Two atoms in a one-dimensional trap with a point barrier

Atoms A and B of masses 3 and 1 move on a continuous line, each in a harmonic trap with ħ = ω = 1, at whose centre sits a fixed point barrier C. Pairs repel by gδ(x − x′), with g(AB) = 5, g(AC) = 0.5 and g(BC) = 5. E is the second level of even parity.

Bounds are rounded outwards (lower ones down, upper ones up). Gaps come from the printed numbers.

In mass-scaled coordinates this is a plane oscillator, where a pair of reduced mass μ makes a δ line of strength γ = g√μ: 5√(3/4) = 4.3301 for AB, 0.5√3 = 0.86603 for AC and 5√1 = 5.0000 for BC. Each ordering fills a wedge of angle φ, with cos²φ = (3/4) × 3/3² = 1/4 (60.00°) for BAC, cos²φ = (3/4) × 1/1² = 3/4 (30.00°) for ABC and φ = 90° for ACB. Free levels are 1, 3, 3, 3, 5, 5, 5, 5, …, and hard cores on all three pairs give 1 + 180°/60.00° in BAC, so 3 ≤ E ≤ 4.

In the free states with (2, 0), (1, 1) and (0, 2) quanta along and across AB, √π V = 4.3301 × [[1, 0, 0], [0, 0, 0], [0, 0, 1/2]] + 0.86603 × [[11/32, −0.0765, 9/32], [−0.0765, 9/16, 0.3827], [9/32, 0.3827, 19/32]] + 5.0000 × [[19/32, −0.3827, 9/32], [−0.3827, 9/16, 0.0765], [9/32, 0.0765, 11/32]] ≈ [[7.597, −1.980, 1.650], [−1.980, 3.300, 0.714], [1.650, 0.714, 4.398]], with eigenvalues 1.835, 4.693 and 8.767, so first order estimates 3 + 1.835/√π = 4.035, beyond even the hard-core value.

Weinstein weakens each line by letting it act on only n Hermite modes. With G their free resolvent, each negative eigenvalue of 1/γ + G(ε) is a level lifted above ε. Take ε = 3.11 and the mode exp(−x²/2), which leaves 2.61 for the motion across. On one line G = Γ(−1.055)/2Γ(−0.555) = −2.4866. Between lines √π G = Σⱼ C(2j, j) 4⁻ʲ cos²ʲφ/(2j + 1 − ε):
AB and AC: −1/2.11 − (1/8)/0.11 + (3/128)/1.89 + (5/1024)/3.89 + 0.00107/5.89 + …, so the whole series gives G = −0.9007
AB and BC: −1/2.11 − (3/8)/0.11 + (27/128)/1.89 + (135/1024)/3.89 + 0.0865/5.89 + …, so G = −2.0904
AC and BC: −1/2.11, so G = −0.2674.
On AB, AC and BC, 1/γ + G = [[0.2309 − 2.4866, −0.9007, −2.0904], [−0.9007, 1.1547 − 2.4866, −0.2674], [−2.0904, −0.2674, 0.2000 − 2.4866]], with eigenvalues −4.57, −1.29 and −0.0068. Of four free levels under 3.11, one can stay, so E ≥ 3.11. At 3.16, [[−1.444, −0.694, −1.481], [−0.694, −0.520, −0.261], [−1.481, −0.261, −1.475]] lifts two of four, too few.

Rayleigh–Ritz with polynomials in each wedge's polar coordinates gives upper bounds. Gaps are relative to the shift from 3, about 0.400.
n | trial functions | lower | upper | gap | time
1 | hard cores | 3.11 | 4.00 | 223% | 0.13 s
2 | 19 | 3.398 | 3.427 | 7.3% | 0.16 s
4 | 61 | 3.40026 | 3.40048 | 0.055% | 0.19 s
8 | 127 | 3.400392 | 3.400427 | 0.0088% | 0.31 s
16 | 271 | 3.4004161 | 3.4004259 | 0.0025% | 0.69 s
32 | 433 | 3.4004226 | 3.4004259 | 0.00083% | 2.2 s
So 3.4004226 ≤ E ≤ 3.4004259. Eight modes give 3.000 without AB (whose trial ⟨V⟩ is 0.084), 3.288 without AC (whose trial ⟨V⟩ is 0.101) and 3.241 without BC (whose trial ⟨V⟩ is 0.017).

The same methods enclose the other low levels of this symmetry.
level | free | bounds (lower at n = 8) | all cores hard
lowest | 1 | [2.4114, 2.4126] | 1 + 180°/90.00° ≈ 3.000 in ACB
third | 3 | [4.3277, 4.3307] | 3 + 180°/90.00° ≈ 5.000 in ACB
fourth | 3 | [4.489878, 4.489886] | 1 + 360°/90.00° ≈ 5.000 in ACB
fifth | 5 | [5.369209, 5.369299] | 3 + 180°/60.00° ≈ 6.000 in BAC
sixth | 5 | [5.835346, 5.835353] | 1 + 360°/60.00° ≈ 7.000 in BAC

Scaling all couplings:
g(AB), g(AC), g(BC) | lower at n = 16 | upper
0.5, 0.05, 0.5 | 3.0869038 | 3.0869040
2.5, 0.25, 2.5 | 3.2753631 | 3.2753662
10, 1, 10 | 3.554825 | 3.554844
50, 5, 50 | 3.8732137 | 3.8732191